A ground-state bootstrap for a spin-½ chain with XXZ, ZXX, XZX and X terms

Each site n ∈ ℤ has a spin ½, with Pauli matrices Xₙ, Yₙ, Zₙ, and

H = Σₙ [XₙXₙ₊₁Zₙ₊₂ + ZₙXₙ₊₁Xₙ₊₂ + XₙZₙ₊₁Xₙ₊₂ + 0.25 Xₙ].

Without a trial state, bound ⟨XₙXₙ₊₂⟩ and the energy per site, e, in every translation-invariant ground state.

Bounds are rounded outwards (lower ones down, upper ones up). Widths and percentages come from the printed bounds.

A ground state is stationary and no local operator A can lower its energy, so ⟨[H, A]⟩ = 0 and ⟨A†[H, A]⟩ ≥ 0. Here

[H, Xₙ] = 2i(Xₙ₋₂Xₙ₋₁Yₙ + Xₙ₋₁YₙXₙ₊₁ + YₙXₙ₊₁Xₙ₊₂),
[H, Yₙ] = 2i(0.25Zₙ − Xₙ₋₂Xₙ₋₁Xₙ + Xₙ₋₂Zₙ₋₁Zₙ + Zₙ₋₂Xₙ₋₁Zₙ − Xₙ₋₁XₙXₙ₊₁ + Xₙ₋₁ZₙZₙ₊₁ + Zₙ₋₁ZₙXₙ₊₁ − XₙXₙ₊₁Xₙ₊₂ + ZₙXₙ₊₁Zₙ₊₂ + ZₙZₙ₊₁Xₙ₊₂),
[H, Zₙ] = 2i(−0.25Yₙ − Xₙ₋₂Zₙ₋₁Yₙ − Zₙ₋₂Xₙ₋₁Yₙ − Xₙ₋₁YₙZₙ₊₁ − Zₙ₋₁YₙXₙ₊₁ − YₙXₙ₊₁Zₙ₊₂ − YₙZₙ₊₁Xₙ₊₂).

A semidefinite program over locally translation-invariant density matrices on four spins gives only ⟨XₙXₙ₊₂⟩ ≥ −1. Each line adds one equation, or the real part of one inequality, rescaled and with its strings translated to the origin. It was picked for its gain and brevity, from up to 12 violated ones tried at that step. Its value at the previous optimum and the program's new bound follow. Any last steps that gained almost nothing are left out.
- A = 2X₂ + iY₂ − iZ₁Y₂: ⟨3X₁ − 40X₁X₂ − 2Z₁X₂ − 24X₁X₃ + 32X₁X₂Z₃ + 40X₁Z₂X₃ + 40Z₁X₂X₃ + 16Z₁X₃X₄ − 8Z₁X₂X₃Z₄ − 8Z₁X₂Z₃X₄ − 8Z₁Z₂X₃X₄⟩ ≤ 0 (was 24.00), and now ⟨XₙXₙ₊₂⟩ ≥ −0.898.
- A = Y₁X₂: ⟨4X₁X₂ − Z₁X₂ − 4Z₁Z₂ + 4X₁X₃ − 4Z₁Z₃ + 4X₁X₂X₃X₄ − 4X₁Z₂Z₃X₄ − 4Y₁Y₂X₃X₄ − 4Z₁X₂Z₃X₄⟩ = 0 (was −0.41), and now ⟨XₙXₙ₊₂⟩ ≥ −0.895.

Starting afresh from ⟨XₙXₙ₊₂⟩ ≤ 1:
- A = X₁ − iY₁: ⟨X₁ + 16X₁X₂ + 8X₁X₃ + 16X₁X₂Z₃ + 16X₁Z₂X₃ + 16Z₁X₂X₃⟩ ≤ 0 (was 8.00), and still ⟨XₙXₙ₊₂⟩ ≤ 1.
- A = X₁Y₂: ⟨4X₁X₂ − X₁Z₂ − 4Z₁Z₂ + 4X₁X₃ − 4Z₁Z₃ + 4X₁X₂X₃X₄ − 4X₁X₂Y₃Y₄ − 4X₁Z₂X₃Z₄ − 4X₁Z₂Z₃X₄⟩ = 0 (was 3.89), and still ⟨XₙXₙ₊₂⟩ ≤ 1.
- A = Z₁ + Z₁Z₂: ⟨3X₁ + 8X₁X₂ + 2X₁Z₂ + 8X₁X₃ + 16X₁X₂Z₃ + 24X₁Z₂X₃ + 16Z₁X₂X₃ + 8X₁Z₂X₃Z₄ + 8Z₁X₂X₃Z₄⟩ ≤ 0 (was 8.49), and now ⟨XₙXₙ₊₂⟩ ≤ 0.913.
- A = Y₂ + 2iX₁Z₂ + iZ₁X₂: ⟨X₁ − 16Z₁ + 32X₁X₂Z₃ + 16X₁Z₂X₃ − 4Y₁Y₂Z₃ + 20Z₁X₂X₃ − 4Z₁Y₂Y₃ − 16Z₁Z₂Z₃ − 8X₁X₃Z₄ − 8X₁Z₃X₄ + 4Z₁X₃X₄⟩ ≤ 0 (was 6.72), and now ⟨XₙXₙ₊₂⟩ ≤ 0.910.

Starting afresh from e ≤ 1.921:
- A = 2Y₂ − iZ₂: ⟨5X₁ + 32X₁Z₂ + 32Z₁X₂ + 16X₁Z₃ + 16Z₁X₃ + 56X₁X₂Z₃ + 56X₁Z₂X₃ + 56Z₁X₂X₃⟩ ≤ −4 (was 131.29), and now e ≤ 0.809.
- A = Y₁ + 2iZ₁: ⟨5X₁ − 32X₁Z₂ − 32Z₁X₂ − 16X₁Z₃ − 16Z₁X₃ + 44X₁X₂Z₃ + 44X₁Z₂X₃ + 44Z₁X₂X₃⟩ ≤ 4 (was 92.34), and now e ≤ 0.150.
- A = 2X₂ − iX₁Y₂: ⟨33X₁ + 32X₁X₂Z₃ + 24X₁Z₂X₃ + 24Z₁X₂X₃ + 16X₁X₃X₄⟩ ≤ 0 (was 46.17), and now e ≤ 0.059.

The state may be averaged over complex conjugation and over the Pauli strings that commute with H, which settles many equations. With the remaining ones that fit the window (for single strings A within it), and the inequalities of all A on k adjacent spins, the bounds are as follows. Widths are those of e, relative to the estimate |e| ≈ 1.76763 from the trial state below.

spins | k | equations | ⟨XₙXₙ₊₂⟩ | e | width / |e| | time
3 | 1 | 1 | −0.967 to 0.999 | −3.011 to 0.044 | 173% | 0.07 s
4 | 2 | 5 | −0.759 to 0.694 | −1.921 to 0.001 | 109% | 0.1 s
5 | 3 | 22 | −0.465 to 0.501 | −1.910 to −0.604 | 74% | 2 s
6 | 3 | 92 | −0.420 to 0.458 | −1.910 to −0.614 | 73% | 31 s

A matrix-product state of bond dimension 32 has ⟨XₙXₙ₊₂⟩ = 0.3148 and proves e ≤ −1.76763. On five spins:

conditions | ⟨XₙXₙ₊₂⟩
equations only | −0.839 to 0.834
equations, k = 1 | −0.742 to 0.832
equations, k = 2 | −0.623 to 0.674
equations, k = 3 | −0.465 to 0.501
e ≤ −1.76763 only | −0.309 to 0.519
equations, k = 3, e ≤ −1.76763 | −0.185 to 0.392

On five spins positivity alone gives e ≥ −1.910, and commutators add nothing to these digits. Without a trial state, the best bounds are −0.420 ≤ ⟨XₙXₙ₊₂⟩ ≤ 0.458 and −1.910 ≤ e ≤ −0.614. They come from the first table's row for six spins. The programs' certificates are not printed.